Two-dimensional He⁺ in a strip of width 3 and in an electric field of 1, odd in x: a lower bound from the local energy, built term by term

An electron moves in the xz plane at distance r from a nucleus of charge 2 fixed at the origin. An electric field of 1 is parallel to z. A hard wall confines it to −1.5 ≤ z ≤ 1.5. E is the lowest level that is odd in x. In atomic units
  H = −∇²/2 + V, with V = z − 2/r.
A large variational calculation gives E ≈ −0.80561 (computed). The task is to prove a lower bound without a basis set.

The configurations are |z| ≤ r with −1.5 ≤ z ≤ 1.5. The lowest state is unique and has no nodes beyond those that its symmetry forces, so it is χ times a function of r and z, where χ = x. As ∇²χ = 0, ∇²(χf) = χΔf, where Δf = ∇²f + 2∇χ·∇f/χ. Then
  |∇r|² = 1, |∇z|² = 1, ∇r·∇z = z/r, Δr = 3/r, Δz = 0.

The local energy of φ = χ exp(−S) is
  W = Hφ/φ = V + ΔS/2 − |∇S|²/2.
For any state ψ of this form, integration by parts gives ⟨ψ|H − W|ψ⟩ = ∫|∇ψ − ψ∇φ/φ|²/2 ≥ 0, so E ≥ inf W (Barta's inequality). Here S must be finite inside the region. It may have cusps, but no kink across a line, which would add a delta function to W. W is concave in the coefficients of S, so optimizing them is a convex problem with one constraint for each configuration, and only a few constraints are active. Adding a multiple of f to S changes W at the rate Δf/2 − ∇S·∇f. It can raise the best bound by at most its coefficient times the sum of these rates, weighted by the active constraints' Lagrange multipliers. Limits are for ε → 0⁺. Where W diverges, the constraint is that its leading coefficient is not negative, and the rates are those of that coefficient. The rates use the printed coefficients. Multipliers and optimized values are only computed. The multipliers add up to 1, apart from those where W diverges, and negligible ones are left out. “Proved” means that W ≥ the bound, with its denominators cleared, was verified rigorously for all configurations by Bernstein subdivision. Proved bounds are rounded down, and the gaps and their percentages come from the bounds and E as printed.

Start with S = αr + βz + γ ln(1.5 + z) + δ ln(1.5 − z), for which
  W = (3α − 4)/(2r) − α²/2 + z − γ/(2(1.5 + z)²) − δ/(2(1.5 − z)²) − (β + γ/(1.5 + z) − δ/(1.5 − z))²/2 − αz(β + γ/(1.5 + z) − δ/(1.5 − z))/r.
With δ = 0, γ = −0.6, β = 0.87 and α = 1.38, E ≥ −1.22 is proved, which leaves a gap of 0.41 to the computed E.
At the optimum, the active constraints are:
  (1) r = 1.05, z = −1.05 (along −z): multiplier 0.37
  (2) r = 0.39, z = 0.39 (along +z): multiplier 0.32
  (3) r = 1/ε + 0.6, z = −0.6 (far away, at 90° to +z): W → −α²/2 − β²/2 − 10βγ/9 + 10βδ/21 − 50γ²/81 + 100γδ/189 − 50δ²/441 − 50γ/81 − 50δ/441 − 3/5, multiplier 0.31
  (4) r = 1.5, z = 1.5 − ε (at the wall, along +z): ε²W → −δ²/2 − δ/2, multiplier 0.27
Constraint (1) lies on r = −z, where
  W = (4 − 3α)/(2z) + z − 2δ/(3 − 2z)² − γ/(2(1.5 + z)²) − (α − β + 2δ/(3 − 2z) − γ/(1.5 + z))²/2.

Each new term comes from a scan of simple ones, with constants sized from the variational wave function. Every candidate in turn is added, with all the coefficients roughly optimized, and one is picked by how much of the gap it closes, with a penalty for a long Δf. The other candidates shown are sampled afterwards, favouring those that gain, but leaving out any that beat it or nearly tie. Pairs of the candidates shown are tried too, though some may be skipped. A pair is kept only if it looks clearly better than those tried that include the term picked and have no tiny coefficient. The search also tries dropping a term that it added earlier, or changing any constant in it. These tries are reported only when they are adopted.

Round 1. About 55 candidates are tried for a term ηf, including these:
  f = z⁴/(0.5 + r), Δf = 12z²/(0.5 + r) − 11z⁴/(r(0.5 + r)²) + 2z⁴/(0.5 + r)³.
  f = z²/(1 + r), Δf = 2/(1 + r) − 7z²/(r(1 + r)²) + 2z²/(1 + r)³.
  f = ln(2 + r − z), Δf = 3/(r(2 + r − z)) − 2/(2 + r − z)² + 2z/(r(2 + r − z)²).
  f = z²/(3 + r), Δf = 2/(3 + r) − 7z²/(r(3 + r)²) + 2z²/(3 + r)³.
With all the coefficients optimized again:
  f | rates at (1), (2), (3), (4) | weighted sum | best η | bound
  z⁴/(0.5 + r) | −2.6, 0.19, 0, 0 | −0.90 | −0.11 | −1.13
  z²/(1 + r) | −1.7, −0.86, 0, 0 | −0.90 | −0.52 | −0.97
  ln(2 + r − z) | −0.67, 1.9, 0, 0 | 0.36 | 0.99 | −1.03
  z²/(3 + r) | −0.79, −0.24, 0, 0 | −0.37 | −1.1 | −1.00
Keep z²/(1 + r), so that S = αr + βz + γ ln(1.5 + z) + δ ln(1.5 − z) + ηz²/(1 + r).
With η = −0.5, δ = −0.6, γ = −0.99, β = 0.77 and α = 1.395, E ≥ −0.976 is proved, which leaves a gap of 0.17.
At the optimum, the active constraints are:
  (1) r = 2.52, z = −0.54 (at 102° to +z): multiplier 0.76
  (2) r = 0.26, z = 0.18 (at 46° to +z): multiplier 0.19
  (3) r = 1.3, z = −1.3 (along −z): multiplier 0.04
  (4) r = 1.2, z = 1.2 (along +z): multiplier 0.01
Constraint (4) lies on r = z, where
  W = (3α − 4)/(2z) + z + η/(1 + z) − 7ηz/(2(1 + z)²) + ηz²/(1 + z)³ − 2δ/(3 − 2z)² − γ/(2(1.5 + z)²) − (α + β + 2ηz/(1 + z) − ηz²/(1 + z)² − 2δ/(3 − 2z) + γ/(1.5 + z))²/2.

Round 2. About 50 candidates are tried for a term ζf, including these:
  f = ln(0.3 + r + z), Δf = 3/(r(0.3 + r + z)) − 2/(0.3 + r + z)² − 2z/(r(0.3 + r + z)²).
  f = z/(0.5 + r²), Δf = 8r²z/(0.5 + r²)³ − 12z/(0.5 + r²)².
  f = z³/(0.5 + r), Δf = 6z/(0.5 + r) − 9z³/(r(0.5 + r)²) + 2z³/(0.5 + r)³.
  f = z/(1 + r), Δf = 2z/(1 + r)³ − 5z/(r(1 + r)²).
  f = ln(1 + r + z), Δf = 3/(r(1 + r + z)) − 2/(1 + r + z)² − 2z/(r(1 + r + z)²).
  f = z/(3 + r), Δf = 2z/(3 + r)³ − 5z/(r(3 + r)²).
  f = ln(2 + r − z).
With all the coefficients optimized again:
  f | rates at (1), (2), (3), (4) | weighted sum | best ζ | bound
  ln(0.3 + r + z) | −0.44, 0.37, 3.8, −2.3 | −0.14 | no gain (meaning under about 1% of what is left to gain)
  z/(0.5 + r²) | −0.036, −5.2, −0.44, −0.12 | −1.0 | −0.10 | −0.914
  z³/(0.5 + r) | −0.502, 0.379, 10.4, −6.38 | 0.043 | no gain
  z/(1 + r) | 0.0040, −2.0, 1.3, −1.1 | −0.34 | −0.31 | −0.911
  ln(1 + r + z) | −0.31, 0.96, 1.2, −1.8 | −0.023 | no gain
  z/(3 + r) | 0.011, −0.58, 0.92, −0.70 | −0.072 | −1.2 | −0.920
  ln(2 + r − z) | −0.22, 2.6, −2.0, 0.63 | 0.25 | 0.47 | −0.925
Keep z/(1 + r), so that S = αr + βz + γ ln(1.5 + z) + δ ln(1.5 − z) + ηz²/(1 + r) + ζz/(1 + r).
With ζ = −0.3, η = −0.4, δ = −0.48, γ = −1, β = 0.988 and α = 1.344, E ≥ −0.915 is proved, which leaves a gap of 0.11.
At the optimum, the active constraints are:
  (1) r = 3.13, z = −0.42 (at 98° to +z): multiplier 0.686
  (2) r = 0.28, z = −0.02 (at 94° to +z): multiplier 0.17
  (3) r = 1.15, z = −1.15 (along −z): multiplier 0.1
  (4) r = 1.1, z = 1.1 (along +z): multiplier 0.04
  (5) r = 0.08, z = −0.08 (along −z): multiplier 0.004
  (6) r = 1.5, z = ε − 1.5 (at the wall, along −z): ε²W → −γ²/2 − γ/2, multiplier 0.29

Round 3. About 50 candidates are tried for a term κf, including these:
  f = z³/(3 + r), Δf = 6z/(3 + r) − 9z³/(r(3 + r)²) + 2z³/(3 + r)³.
  f = ln(2 + r − z).
  f = z/(0.5 + r), Δf = 2z/(0.5 + r)³ − 5z/(r(0.5 + r)²).
  f = r²/(3 + r), Δf = 8/(3 + r) − 7r/(3 + r)² + 2r²/(3 + r)³.
  f = rz, Δf = 5z/r. It makes ε²W → −κ²/2 at r = 1/ε, z = 0, so κ = 0.
  f = z², Δf = 2.
  f = ln(1 + z²), Δf = 2/(1 + z²) − 4z²/(1 + z²)².
With all the coefficients optimized again:
  f | rates at (1), (2), (3), (4), (5), (6) | weighted sum | best κ | bound
  z³/(3 + r) | −0.22, −0.018, 1.9, −1.7, −0.069, 0 | −0.032 | no gain
  ln(2 + r − z) | −0.16, 1.7, −1.1, 0.68, 7.4, 0 | 0.13 | 0.14 | −0.903
  z/(0.5 + r) | −0.0635, −0.190, 1.17, −1.25, 8.44, 0 | 0.025 | no gain
  r²/(3 + r) | −0.58, 0.92, −0.58, −0.52, 1.2, 0 | −0.32 | −0.057 | −0.903
  z² | 1.1, 1.0, −5.4, −5.1, 0.85, 0 | 0.18 | 0.16 | −0.897
  ln(1 + z²) | 0.70, 1.0, −2.8, −2.8, 0.83, 0 | 0.26 | 0.10 | −0.893
Keep ln(1 + z²), so that S = αr + βz + γ ln(1.5 + z) + δ ln(1.5 − z) + ηz²/(1 + r) + ζz/(1 + r) + κ ln(1 + z²).
With κ = 0.1, ζ = −0.32, η = −0.43, δ = −0.3, γ = −1, β = 1.15 and α = 1.343, E ≥ −0.896 is proved, which leaves a gap of 0.090.
At the optimum, the active constraints are:
  (1) r = 2.19, z = −0.54 (at 104° to +z): multiplier 0.75
  (2) r = 0.74, z = 0.38 (at 59° to +z): multiplier 0.11
  (3) r = 1.1, z = −1.1 (along −z): multiplier 0.06
  (4) r = 1, z = 1 (along +z): multiplier 0.05
  (5) r = 0.07, z = −0.07 (along −z): multiplier 0.03
  (6) r = 1.5, z = ε − 1.5 (at the wall, along −z): ε²W → −γ²/2 − γ/2, multiplier 0.57

Round 4. About 50 candidates are tried for a term νf, including these:
  f = z³, Δf = 6z.
  f = rz. It makes ε²W → −ν²/2 at r = 1/ε, z = 0, so ν = 0.
  f = 1/(5 + r − z), Δf = −3/(r(5 + r − z)²) + 4/(5 + r − z)³ − 4z/(r(5 + r − z)³).
  f = z³/(3 + r)², Δf = 6z/(3 + r)² − 18z³/(r(3 + r)³) + 6z³/(3 + r)⁴.
  f = 1/(2 + r − z), Δf = −3/(r(2 + r − z)²) + 4/(2 + r − z)³ − 4z/(r(2 + r − z)³).
  f = ln(0.3 + r + z).
With all the coefficients optimized again:
  f | rates at (1), (2), (3), (4), (5), (6) | weighted sum | best ν | bound
  z³ | −1.5, 0.58, 5.5, −4.2, −0.20, 0 | −0.95 | −0.029 | −0.880
  1/(5 + r − z) | 0.017, −0.050, 0.078, −0.06, −0.71, 0 | −0.012 | −1.6 | −0.887
  z³/(3 + r)² | −0.055, 0.033, 0.38, −0.31, −0.019, 0 | −0.031 | −0.42 | −0.886
  1/(2 + r − z) | 0.055, −0.22, 0.25, −0.38, −3.9, 0 | −0.10 | −0.23 | −0.885
  ln(0.3 + r + z) | −0.45, −1.4, 4.5, −1.8, 71, 0 | 1.8 | 0.026 | −0.882
Keep z³, so that S = αr + βz + γ ln(1.5 + z) + δ ln(1.5 − z) + ηz²/(1 + r) + ζz/(1 + r) + κ ln(1 + z²) + νz³.
With ν = −0.03, κ = 0.12, ζ = −0.45, η = −0.6, δ = −0.55, γ = −0.98, β = 1.043 and α = 1.367, E ≥ −0.881 is proved, which leaves a gap of 0.075.
At the optimum, the active constraints are:
  (1) r = 1.99, z = −0.53 (at 105° to +z): multiplier 0.55
  (2) r = 1.1, z = 0.4 (at 69° to +z): multiplier 0.21
  (3) r = 0.38, z = −0.07 (at 101° to +z): multiplier 0.13
  (4) r = 1.23, z = −1.23 (along −z): multiplier 0.07
  (5) r = 0.12, z = −0.12 (along −z): multiplier 0.02
  (6) r = 1.14, z = 1.14 (along +z): multiplier 0.02

Round 5. About 45 candidates are tried for a term τf, including these:
  f = z³/(3 + r)².
  f = ln(0.3 + r + z).
  f = rz. It makes ε²W → −τ²/2 at r = 1/ε, z = 0, so τ = 0.
  f = z⁴/(0.5 + r).
  f = z/(2 + r²), Δf = 8r²z/(2 + r²)³ − 12z/(2 + r²)².
  f = z/(0.5 + r).
With all the coefficients optimized again:
  f | rates at (1), (2), (3), (4), (5), (6) | weighted sum | best τ | bound
  z³/(3 + r)² | −0.058, 0.034, −0.018, 0.70, −0.029, −0.51 | 0.011 | 1.6 | −0.872
  ln(0.3 + r + z) | −0.48, −1.2, 1.9, 4.1, 42, −2.1 | 0.82 | 0.025 | −0.875
  z⁴/(0.5 + r) | 0.63, 0.39, 0.033, −11, 0.11, −6.9 | −0.47 | −0.094 | −0.855
  z/(2 + r²) | −0.0068, −0.40, −0.0098, 0.57, 0.65, −0.66 | −0.049 | −0.31 | −0.874
  z/(0.5 + r) | 0.011, −0.73, 0.18, 1.2, 7.3, −1.2 | 0.082 | 0.24 | −0.875
Keep z⁴/(0.5 + r), so that S = αr + βz + γ ln(1.5 + z) + δ ln(1.5 − z) + ηz²/(1 + r) + ζz/(1 + r) + κ ln(1 + z²) + νz³ + τz⁴/(0.5 + r).
With τ = −0.1, ν = −0.07, κ = −0.05, ζ = −0.44, η = −0.43, δ = −0.939, γ = −1, β = 0.777 and α = 1.369, E ≥ −0.857 is proved, which leaves a gap of 0.051.

In all, S = 1.369r + 0.777z − ln(1.5 + z) − 0.939 ln(1.5 − z) − 0.43z²/(1 + r) − 0.44z/(1 + r) − 0.05 ln(1 + z²) − 0.07z³ − 0.1z⁴/(0.5 + r)
gives E ≥ −0.857. The gap is 12% of the first one. Optimized, all the terms give −0.855, and leaving out one that was added earlier would give:
  without z²/(1 + r): −0.972
  without z/(1 + r): −0.927
  without ln(1 + z²): −0.857
  without z³: −0.893